Rydberg blockade on a 9×3 array, at detuning Δ = −1

27 atoms sit on a square grid of spacing 1:
  1  2  3
  4  5  6
  7  8  9
 10 11 12
 13 14 15
 16 17 18
 19 20 21
 22 23 24
 25 26 27
A radius of 1.6 blockades 74 pairs. No such pair may be doubly excited. In units of half the Rabi frequency, H = −Σ σˣᵢ − Δk on the allowed configurations, where k counts excited atoms and Δ = −1. Bound the lowest energy E₀.

Bounds, including those on Hψ/ψ, ⟨k⟩ and the cliques' levels, are rounded outwards (lower ones down, upper ones up). Widths come from the printed bounds.

Keeping the blockade only inside the cliques {1,2,4,5}, {3}, {6,9}, {7,8,10,11}, {12,15}, {13,14,16,17}, {18,21}, {19,20,22,23}, {24,26,27}, {25} enlarges the space, which can only lower the energy. Each clique is then a superatom whose drive grows as √size, with lowest level −(−1 + √(1 + 4×4))/2 > −1.562, −(−1 + √(1 + 4×3))/2 > −1.303, −(−1 + √(1 + 4×2))/2 = −1 and −(−1 + √(1 + 4×1))/2 > −0.619, so E₀ ≥ −4×1.562 − 1.303 − 3×1 − 2×0.619 = −11.789.

Off-diagonal elements are ≤ 0, so E₀ ≥ min Hψ/ψ for any ψ > 0 (Barta). The N(k) configurations with k excitations leave at most F(k) atoms free to be excited. Take ψ = 0.45ᵏ. Then Hψ/ψ (last column) is lowest for an excited set that leaves the most free:
k | N | such a set | its free atoms | F | −k/0.45 + k − 0.45F ≥
0 | 1 | {} | {1…27} | 27 | −12.15
1 | 27 | {1} | {3,6…27} | 23 | −11.58
2 | 277 | {1,3} | {7…27} | 21 | −11.9
3 | 1379 | {1,3,7} | {9,12…27} | 17 | −11.32
4 | 3604 | {1,3,7,9} | {13…27} | 15 | −11.64
5 | 5148 | {1,3,7,9,13} | {15,18…27} | 11 | −11.07
6 | 4090 | {1,3,7,9,13,15} | {19…27} | 9 | −11.39
7 | 1770 | {1,3,7,9,13,15,19} | {21,24,25,26,27} | 5 | −10.81
8 | 385 | {1,3,7,9,13,15,19,21} | {25,26,27} | 3 | −11.13
9 | 35 | {1,3,7,9,13,15,19,21,25} | {27} | 1 | −11.45
10 | 1 | {1,3,7,9,13,15,19,21,25,27} | {} | 0 | −12.23
So this ψ gives E₀ ≥ −12.23. From above, ψ = 0.35ᵏ weights the rows by N×0.1225ᵏ, mostly k = 0 (8.4%), k = 1 (27.6%), k = 2 (34.7%), k = 3 (21.2%), k = 4 (6.8%) and k = 5 (1.2%). The unrounded weights give ⟨k⟩ ≥ 1.944, so E₀ ≤ −(−1 + 2/0.35)⟨k⟩ ≤ −9.16.

Now let ψ be any function of k. Barta gives E₀ ≥ −11.51 if every ratio r(k) = ψ(k+1)/ψ(k) has F(k)r(k) ≤ 11.51 + k − k/r(k−1). Rounding each down:
  r(0) = 11.51/27 → 0.4262
  r(1) = (11.51 + 1 − 1/0.4262)/23 → 0.4418
  r(2) = (11.51 + 2 − 2/0.4418)/21 → 0.4277
  r(3) = (11.51 + 3 − 3/0.4277)/17 → 0.4409
  r(4) = (11.51 + 4 − 4/0.4409)/15 → 0.4291
  r(5) = (11.51 + 5 − 5/0.4291)/11 → 0.4416
  r(6) = (11.51 + 6 − 6/0.4416)/9 → 0.4358
  r(7) = (11.51 + 7 − 7/0.4358)/5 → 0.4895
  r(8) = (11.51 + 8 − 8/0.4895)/3 → 1.0555
  r(9) = (11.51 + 9 − 9/1.0555)/1 → 11.9832
and finally 11.51 + 10 − 10/11.9832 ≈ 21 ≥ 0. This is a tridiagonal eigenproblem with squared off-diagonals (k+1)F(k) = 27, 46, 63, 68, 75, 66, 63, 40, 27, 10. Rayleigh's upper bound replaces F(k) by its mean (k+1)N(k+1)/N(k), giving 27, 2²×277/27 ≈ 41.0, 3²×1379/277 ≈ 44.8, 4²×3604/1379 ≈ 41.8, 5²×5148/3604 ≈ 35.7, 6²×4090/5148 ≈ 28.6, 7²×1770/4090 ≈ 21.2, 8²×385/1770 ≈ 13.9, 9²×35/385 ≈ 7.36, 10²×1/35 ≈ 2.86.

Or each excited atom brings its own factor:
atoms | neighbours | factor | true occupation ≈
1, 3, 25, 27 | 1: {2,4,5} | 0.48 | 0.15
2, 26 | 2: {1,3,4,5,6} | 0.32 | 0.06
4, 6, 22, 24 | 4: {1,2,5,7,8} | 0.42 | 0.08
7, 9, 19, 21 | 7: {4,5,8,10,11} | 0.48 | 0.11
10, 12, 16, 18 | 10: {7,8,11,13,14} | 0.42 | 0.09
13, 15 | 13: {10,11,14,16,17} | 0.48 | 0.10
5, 23 | 5: {1,2,3,4,6,7,8,9} | 0.27 | 0.02
8, 20 | 8: {4,5,6,7,9,10,11,12} | 0.32 | 0.04
11, 17 | 11: {7,8,9,10,12,13,14,15} | 0.27 | 0.03
14 | 14: {10,11,12,13,15,16,17,18} | 0.32 | 0.03
Of the 16,717 configurations, none is worse than the first of these three:
  {4,6,10,12,16,18,22,24} excited, none free: 8 − 8/0.42 ≥ −11.048
  {4,6,10,12,16,18,23} excited, none free: 7 − 6/0.42 − 1/0.27 ≥ −10.990
  {4,6,10,12,17,22,24} excited, none free: 7 − 6/0.42 − 1/0.27 ≥ −10.990
So E₀ ≥ −11.048, against −12.23 with one factor.

Barta's and Rayleigh's bounds, each optimized separately, with parameters counted after symmetry and widths relative to the 9.3826 that driving provably gains:
  ψ(k), from the two tridiagonal eigenvalues (10 parameters): [−11.5065, −9.1883], 25%
  a factor per excited atom (10 parameters, 0.1 s): [−10.8476, −9.3642], 16%
  × a function of k (19 parameters, 0.3 s): [−10.2357, −9.3687], 9.2%
  × a factor per free atom (28 parameters, 0.7 s): [−9.4932, −9.3819], 1.2%
  × pair factors at distance 2 in the blockade graph (51 parameters, 3 s): [−9.4218, −9.3823], 0.42%
  eigenvector (all 16,717 configurations): [−9.3827, −9.3826]

Eigenvectors also give E₀ ≥ −8.8479 at Δ = −1.25 and −9.9738 at −0.75. By concavity in Δ, the ground state's ⟨k⟩ lies between 4(9.3826 − 8.8479) = 2.1388 and 4(9.9738 − 9.3826) = 2.3648.